A massless particle in a potential that changes its power: local-energy bounds for a nonlocal operator

In the continuum in three dimensions (ħ = c = 1), H = |p| + V(r), where |p| = √(−∇²) and V = 4(1 + r²)^(3/2). Bound the lowest level E for ℓ = 0, ℓ = 1 and ℓ = 3. Gaps are relative to the kinetic energy.

Bounds are rounded outwards (lower ones down, upper ones up). Gaps come from the printed numbers.

Dividing out r^ℓ turns each sector into the radial problem in D = 3 + 2ℓ dimensions. The kernel of |p| is negative off the diagonal, so Barta's inequality survives: E ≥ inf L, with L = V + (|p|ψ)/ψ, for any positive ψ. Take ψ = z^h Q(z), with z = a²/(a² + r²), h = (D + 1)/2 and a polynomial Q. Since z^h is the Poisson kernel, |p| acts on it by a derivative in a, and further derivatives give |p|z^(h+j) = z^h Tⱼ(z)/a, with T₀ = 2hz − 1 and Tⱼ₊₁ = Tⱼ + [Tⱼ/2 − (1 − z)(hTⱼ + zTⱼ′)]/(h + j). For each number of terms, a is chosen anew and linear programs choose Q, which is rounded to integers, and interval arithmetic proves each infimum. The tables show L at a few radii, the Ritz upper bound from the same functions, and the gap between the two bounds.

For ℓ = 0, D = 3, and the recursion starts with T₀ = −1 + 4z, T₁ = −1/4 − 2z + 6z², T₂ = −1/8 − z/2 − 3z² + 8z³ and T₃ = −5/64 − z/4 − 3z²/4 − 4z³ + 10z⁴.
- a = 0.6 and Q = 1 give L = V + (−5 + 20z)/3 ≥ 7.85, tightest at r ≈ 0.49. This ψ has ⟨|p|⟩ = 5/2 and ⟨V⟩ ≈ 6.7472.
- a = 0.8 and Q = 1 + 3230z give L = V + (−8085 − 64560z + 193800z²)/(8Q) ≥ 8.04, tightest at r ≈ 0.49.
- a = 1.2 and Q = 16 − 63z + 67z² give L = V + (−345 + 6260z − 23160z² + 21440z³)/(48Q) ≥ 8.312, tightest at r ≈ 0.41 and 1.0.
- a = 1 and Q = 50 − 287z + 521z² − 206z³ give L = V + (−873 + 18080z − 100176z² + 159744z³ − 65920z⁴)/(32Q) ≥ 8.346, tightest at r ≈ 0.49.
- a = 1 and Q = 1 + 3994z − 26682z² + 63220z³ − 51109z⁴ + 14095z⁵ give L ≥ 8.3655, tightest at r ≈ 0.23 and 0.53.
terms | L(0.08) | L(0.25) | L(0.5) | L(1) | L(2.5) | lower | upper | gap | lower bound's time
1 | 8.92 | 8.39 | 7.86 | 11.41 | 76.78 | 7.85 | 9.248 | 47% | 7 ms
2 | 8.65 | 8.37 | 8.05 | 10.94 | 72.93 | 8.04 | 8.444 | 14% | 0.1 s
3 | 8.365 | 8.333 | 8.322 | 8.317 | 78.58 | 8.312 | 8.5051 | 6.5% | 0.1 s
4 | 8.351 | 8.357 | 8.347 | 8.390 | 78.26 | 8.346 | 8.3807 | 1.2% | 0.2 s
6 | 8.3673 | 8.3656 | 8.3657 | 8.3718 | 76.07 | 8.3655 | 8.37147 | 0.20% | 0.3 s
With up to eight terms Ritz reaches 8.37120, which leaves a gap of 0.19% of the kinetic energy, itself about 2.98.

For ℓ = 1, D = 5, and the recursion starts with T₀ = −1 + 6z, T₁ = −1/6 − 2z + 8z², T₂ = −1/16 − 3z/8 − 3z² + 10z³ and T₃ = −1/32 − 3z/20 − 3z²/5 − 4z³ + 12z⁴.
- a = 0.8 and Q = 1 give L = V + (−5 + 30z)/4 ≥ 9.72, tightest at r ≈ 0.46. This ψ has ⟨|p|⟩ = 25/8 and ⟨V⟩ ≈ 8.9152.
- a = 0.8 and Q = 1 + 3614z give L = V + (−4525 − 54165z + 216840z²)/(6Q) ≥ 9.91, tightest at r ≈ 0.59.
- a = 1.2 and Q = 21 − 83z + 87z² give L = V + (−3025 + 62250z − 222000z² + 208800z³)/(288Q) ≥ 10.241, tightest at r ≈ 0.49.
- a = 1 and Q = 35 − 209z + 388z² − 168z³ give L = V + (−575 + 15231z − 82056z² + 136560z³ − 60480z⁴)/(30Q) ≥ 10.277, tightest at r ≈ 0.58.
- a = 1 and Q = 1 + 7081z − 48098z² + 113957z³ − 97657z⁴ + 28763z⁵ give L ≥ 10.3042, tightest at r ≈ 0.30 and 0.60.
terms | L(0.1) | L(0.3) | L(0.6) | L(1.2) | L(3) | lower | upper | gap | lower bound's time
1 | 10.19 | 9.88 | 9.89 | 16.30 | 125.7 | 9.72 | 12.041 | 54% | 6 ms
2 | 11.19 | 10.58 | 9.92 | 15.15 | 121.5 | 9.91 | 10.370 | 11% | 80 ms
3 | 10.378 | 10.294 | 10.262 | 11.634 | 127.1 | 10.241 | 10.4663 | 5.2% | 0.1 s
4 | 10.298 | 10.318 | 10.278 | 10.488 | 127.0 | 10.277 | 10.3253 | 1.1% | 0.2 s
6 | 10.3174 | 10.3042 | 10.3043 | 10.604 | 126.0 | 10.3042 | 10.31240 | 0.19% | 0.4 s
With up to eight terms Ritz reaches 10.31190, which leaves a gap of 0.18% of the kinetic energy, itself about 4.32.

For ℓ = 3, D = 9, and the recursion starts with T₀ = −1 + 10z, T₁ = −1/10 − 2z + 12z², T₂ = −1/40 − z/4 − 3z² + 14z³ and T₃ = −1/112 − z/14 − 3z²/7 − 4z³ + 16z⁴.
- a = 0.8 and Q = 1 give L = V + (−5 + 50z)/4 ≥ 13.06, tightest at r ≈ 0.65. This ψ has ⟨|p|⟩ = 45/8 and ⟨V⟩ ≈ 8.6501.
- a = 1.2 and Q = 11 − 45z + 48z² give L = V + (−77 + 1880z − 6840z² + 6720z³)/(12Q) ≥ 13.478, tightest at r ≈ 0.64.
- a = 1 and Q = 1 + 14657z − 106121z² + 268152z³ − 260080z⁴ + 87686z⁵ give L ≥ 13.5484, tightest at r ≈ 0.44 and 0.72.
- With two or four terms the search removed under 15% of the error, so no bound is listed.
terms | L(0.12) | L(0.4) | L(0.8) | L(1.5) | L(4) | lower | upper | gap | lower bound's time
1 | 15.06 | 13.75 | 13.40 | 24.95 | 279.6 | 13.06 | 14.276 | 19% | 6 ms
3 | 13.973 | 13.646 | 13.543 | 25.03 | 280.8 | 13.478 | 13.6886 | 3.2% | 0.1 s
6 | 13.890 | 13.5509 | 13.5532 | 22.251 | 279.8 | 13.5484 | 13.55913 | 0.16% | 0.4 s
With up to eight terms Ritz reaches 13.55837, which leaves a gap of 0.15% of the kinetic energy, itself about 6.57.

The step from ℓ = 0 to ℓ = 1 is between 1.933 and 1.947.